Bounds without integrals for an oscillator with a non-polynomial term in three dimensions

A particle in three dimensions has H = −∇² + V with V = r² + 16/(1 + r²) (ħ²/2m = 1). E₀ is its lowest energy. Enclose E₀ between the extremes of local energies.

The ground state has no node, so work among radial states. Here ∇²ψ = ψ″ + 2ψ′/r, with weight r². Put y = 1/(1 + r²) ∈ (0, 1], so that y′ = −2ry², r² = 1/y − 1 and V = 1/y − 1 + 16y.

The positive function φ = exp(−∫W dr) has the local energy U = Hφ/φ = V + div W − W², where div W = W′ + 2W/r. Barta's inequality gives E₀ ≥ inf U. If φ has finite energy, its energy is an average of U, so E₀ ≤ sup U too.

With W = r(a + by), U = (1 − a²)/y + a² − 2ab + 3a − 1 + (2ab − b² + b + 16)y + (b² + 2b)y², and inf U is largest near a = 1.00 and b = −2.93. For W = r(1 − 29y/10),
  div W = 3 − 29y/10 − 29y²/5 and W² = 1/y − 34/5 + 1421y/100 − 841y²/100
  U = 44/5 − 111y/100 + 261y²/100
  U − 217/25 = 3/25 − 111y/100 + 261y²/100 = (261/100)(y − 37/174)² + 23/11600 ≥ 0
so E₀ ≥ 217/25 = 8.68.

The same form can make sup U small instead. For W = r(11/10 − 7y/2),
  div W = 33/10 − 7y/2 − 7y² and W² = 121/(100y) − 891/100 + 399y/20 − 49y²/4
  U = −21/(100y) + 1121/100 − 149y/20 + 21y²/4
  y(89/10 − U) = 21/100 − 231y/100 + 149y²/20 − 21y³/4 = (21/4)(y − 1/5)²(1 − y) + y²/10 ≥ 0
so E₀ ≤ 89/10 = 8.9. Here W → ∞ as r → ∞, so φ decays.

So 8.680 ≤ E₀ ≤ 8.900, a gap of 13% of the zero-point energy (1.73). Numerically (uncertified) E₀ ≈ 8.7315. On the same scale the lower bound misses it by 3.0%, and the upper by 9.7%.